Width of the third band of the optical superlattice −3 cos 2x − 2 cos 6x − 5 cos 10x

An atom on the infinite line has H = −d²/dx² + V with V = −3 cos 2x − 2 cos 6x − 5 cos 10x, of period π, in recoil units. Bound the width of band 3, counting the lowest as 1.

Bounds are rounded outwards (lower ones down, upper ones up). Percentages, and bounds on the width for this V, come from the printed numbers.

V is even, so by Floquet theory gap n lies between the levels aₙ and bₙ that grow out of cos nx and sin nx. Band 3 runs from max(a₂, b₂) to min(a₃, b₃), and bounding all four as below shows that these are a₂ and a₃. Adding the amplitudes gives V ≥ v = −10.

a₂ is the second level among 1, cos 2x, cos 4x, …, where
V × 1 = −3 cos 2x − 2 cos 6x − 5 cos 10x
V cos 2x = −1.5 − 2.5 cos 4x − 3.5 cos 8x − 2.5 cos 12x
V cos 4x = −2.5 cos 2x − 4 cos 6x − cos 10x − 2.5 cos 14x
Twice the mean of f(H − E)g, for f and g up to cos 4x, is the matrix

  [−2E, −3, 0]
  [−3, 4 − E, −2.5]
  [0, −2.5, 16 − E]

At E = 4.47 its pivots in Gaussian elimination (exact in sign) are −8.94, 0.537 and −0.115. As two are negative, min–max gives a₂ < 4.47. On the omitted waves H − E ≥ q² + v − E, where q ≥ 6 is the wave number. So the Schur complement is at least the matrix minus Σ uuᵀ/(q² + v − E), with u each wave's column of couplings. For the lower bound take E = 4.21:

omitted | u | denominator
cos 6x | (−2, 0, −4) | 36 − 10 − 4.21 = 21.79
cos 8x | (0, −3.5, 0) | 64 − 10 − 4.21 = 49.79
cos 10x | (−5, 0, −1) | 100 − 10 − 4.21 = 85.79
cos 12x | (0, −2.5, 0) | 144 − 10 − 4.21 = 129.79
cos 14x | (0, 0, −2.5) | 196 − 10 − 4.21 = 181.79

The entries that change are
(1, 1): −8.42 − 4/21.79 − 25/85.79 ≈ −8.894980
(1, 3): 0 − 8/21.79 − 5/85.79 ≈ −0.425423
(2, 2): −0.21 − 12.25/49.79 − 6.25/129.79 ≈ −0.504188
(3, 3): 11.79 − 16/21.79 − 1/85.79 − 6.25/181.79 ≈ 11.009682

The pivots become −8.89, 0.508 and 0.0904. As only one is negative, a₂ ≥ 4.21.

a₃ is the second level among cos x, cos 3x, cos 5x, …, where
V cos x = −1.5 cos x − 1.5 cos 3x − cos 5x − cos 7x − 2.5 cos 9x − 2.5 cos 11x
V cos 3x = −1.5 cos x − cos 3x − 1.5 cos 5x − 2.5 cos 7x − cos 9x − 2.5 cos 13x
V cos 5x = −cos x − 1.5 cos 3x − 2.5 cos 5x − 1.5 cos 7x − cos 11x − 2.5 cos 15x
Up to cos 5x the matrix is

  [−0.5 − E, −1.5, −1]
  [−1.5, 8 − E, −1.5]
  [−1, −1.5, 22.5 − E]

At E = 8.14 its pivots are −8.64, 0.120 and −0.134. As two are negative, a₃ < 8.14. For the lower bound take E = 7.9:

omitted | u | denominator
cos 7x | (−1, −2.5, −1.5) | 49 − 10 − 7.9 = 31.1
cos 9x | (−2.5, −1, 0) | 81 − 10 − 7.9 = 63.1
cos 11x | (−2.5, 0, −1) | 121 − 10 − 7.9 = 103.1
cos 13x | (0, −2.5, 0) | 169 − 10 − 7.9 = 151.1
cos 15x | (0, 0, −2.5) | 225 − 10 − 7.9 = 207.1

The entries that change are
(1, 1): −8.4 − 1/31.1 − 6.25/63.1 − 6.25/103.1 ≈ −8.59182
(1, 2): −1.5 − 2.5/31.1 − 2.5/63.1 ≈ −1.62001
(1, 3): −1 − 1.5/31.1 − 2.5/103.1 ≈ −1.07248
(2, 2): 0.1 − 6.25/31.1 − 1/63.1 − 6.25/151.1 ≈ −0.15818
(2, 3): −1.5 − 3.75/31.1 ≈ −1.62058
(3, 3): 14.6 − 2.25/31.1 − 1/103.1 − 6.25/207.1 ≈ 14.48777

The pivots become −8.59, 0.147 and 0.962. As only one is negative, a₃ ≥ 7.9.

So 3.43 ≤ a₃ − a₂ ≤ 3.93. With other numbers of waves in each sector:

waves | a₂ | a₃ | uncertainty/width | time
2 | [3.0, 5.0] | [7.81, 8.26] | 66% | 3 ms
3 | [4.21, 4.47] | [7.90, 8.14] | 14% | 3 ms
4 | [4.21, 4.47] | [7.950, 7.999] | 8.3% | 3 ms
5 | [4.246, 4.304] | [7.950, 7.994] | 2.8% | 3 ms
6 | [4.248, 4.288] | [7.951, 7.993] | 2.2% | 3 ms
7 | [4.2513, 4.2531] | [7.95374, 7.95417] | 0.060% | 3 ms
8 | [4.251438, 4.251513] | [7.953762, 7.953848] | 0.0043% | 3 ms
9 | [4.251438, 4.251512] | [7.9537650, 7.9537720] | 0.0022% | 3 ms
10 | [4.2514410, 4.2514467] | [7.9537651, 7.9537683] | 0.00024% | 3 ms

The width therefore lies in [3.7023184, 3.7023273], about 74% of the free value 9 − 4. Against a₃ ≈ 7.9538, the upper bound from three waves, 8.1390, is 0.1852 too high and the lower one, 7.9091, is 0.0447 too low. Using the smallest denominator throughout would leave it 0.2036 too low. Aronszajn's projection of V − v on the same waves leaves it 0.0329 too low.

A band's Wannier function is centred on x = 0 if its two edges have the same parity, and on π/2 otherwise (Kohn, Zak). Certified with up to 24 waves, and rounded outwards:

band | bottom | top | centre
1 | a₀ ≥ −1.20 | a₁ ≤ −1.01 | 0
2 | b₁ ≥ 2.07 | b₂ ≤ 3.90 | 0
3 | a₂ ≥ 4.25 | a₃ ≤ 7.96 | 0
4 | b₃ ≥ 9.91 | a₄ ≤ 15.70 | π/2
5 | b₄ ≥ 15.92 | a₅ ≤ 22.60 | π/2

Changing one amplitude:

amplitude of cos 10x | width of band 3
5 | [3.59, 3.60]
0 | [3.69, 3.70]
−2.5 | [3.70, 3.71]
−5 | [3.70, 3.71]
−10 | [3.62, 3.63]
−15 | [3.47, 3.48]